Casimir bounds for Cr₄ as a butterfly

All 4 sites are Cr³⁺ (s = 3/2). H = Σ J Sᵢ·Sⱼ over 5 bonds (model values, cm⁻¹):
J = 12 on 1–3, 1–4, 2–3, 2–4
J = 6 on 1–2
Bound E₀, the lowest of its 256 energies, by splitting H into solvable pieces.

Bounds are rounded outwards (lower ones down, upper ones up). Gaps come from the printed bounds.

If H is a sum of pieces, E₀ is at least the sum of their lowest eigenvalues. S(A) sums the spins on the sites A, so S(A)² = Σ s(s+1) + 2Σ Sᵢ·Sⱼ. Two such spins of sizes a and b, coupled to c (written a ⊗ b → c), have S(A)·S(B) = [c(c+1) − a(a+1) − b(b+1)]/2. Images are under the 4 symmetries generated by (3 4) and (1 2).

Minimizing each bond, E₀ ≥ −6×(3/2)×(3/2 + 1) − 4×12×(3/2)×(3/2 + 1) = −202.5. That would need S₁·S(2,3,4) = −3×3.75 = −11.25, below its minimum −8.25.

A star is a site with some of its neighbours. A linear program shares the couplings among stars:
  3 S₁·S(2,3,4) ≥ −3×(3/2)×(9/2 + 1) = −24.75; likewise S₂·S(1,3,4)
  9 S₁·S(3,4) ≥ −9×(3/2)×(3 + 1) = −54; likewise S₂·S(3,4)
Pairs in several pieces get their full J: 2×3 = 6 on 1–2; 9 + 3 = 12 on 1–3 (and pairs equivalent by symmetry). So E₀ ≥ −2×24.75 − 2×54 = −157.5. No weights do better: ⟨Sᵢ·Sⱼ⟩ = −2.25 on 1–2; −3 on 1–3, 1–4, 2–3, 2–4 obeys all such inequalities at this energy. But it makes S(1,2,3)² = 11.25 + 2×(−2.25 − 2×3) = −5.25, below its minimum 0.75.

Adding triangles:
  1.5 S(1,2,3)² ≥ 1.5×(1/2)×(3/2) = 1.125; likewise S(1,2,4)²
  9 S₃·S(1,2) ≥ −9×(3/2)×(3 + 1) = −54; likewise S₄·S(1,2)
Pairs in several pieces get their full J: 2×3 = 6 on 1–2; 9 + 3 = 12 on 1–3 (and pairs equivalent by symmetry). Subtract the squares' s(s+1) terms, 9×3.75 = 33.75. So E₀ ≥ 2×1.125 − 2×54 − 33.75 = −139.5. Bicliques such as S(1,2)·S(3,4) gain nothing.

S(A)², S(B)² and S(A)·S(B) commute, so mixed pieces are solvable too, bonded or not:
  12 S(1,2)·S(3,4) + 3 S(1,2)² is least at 3 ⊗ 3 → 0: 12×(−12) + 3×12 = −108
Subtract the squares' s(s+1) terms, 6×3.75 = 22.5. So E₀ ≥ −108 − 22.5 = −130.5.

Any state's mean energy bounds E₀ from above. A collinear state with 3, 4 down frustrates 1–2 and gives −4×27 + 13.5 = −94.5. In a coupled state Sᵢ acts as gᵢS(A) (projection theorem), with g = 1 at first. Joining A to B adds the energy K times the product S(A)·S(B), where K = Σ J gᵢgⱼ over the bonds between them:
  Align S(1,2) to 3: g = 1/2, inner bonds 6×2.25 = 13.5.
  Align S(3,4) to 3: g = 1/2.
  S(1,2) with S(3,4), 3 ⊗ 3 → 0: product (0 − 12 − 12)/2 = −12, K = 4×12×(1/2)×(1/2) = 12, energy −144.
So E₀ ≤ 13.5 − 144 = −130.5, with S = 0.

method | certified E₀ | relative gap to −130.50
5 bonds | ≥ −202.50 | 55%
+ 10 stars | ≥ −157.50 | 21%
+ 2 triangles | ≥ −139.50 | 6.9%
+ 1 biclique | ≥ −139.50 | 6.9%
1 piece as above | ≥ −130.50 | 0
SDP, ⟨O†O⟩ ≥ 0 for O linear in the spins (3 moments, <0.1 s) | ≥ −157.51 | 21%
SDP, O quadratic (12 moments, <0.1 s) | ≥ −130.5001 | <0.001%
collinear | ≤ −94.50 | 28%
coupled | ≤ −130.50 | 0

The bounds meet: E₀ = −130.5 cm⁻¹ exactly, and the coupled state minimizes every piece of the last split at once.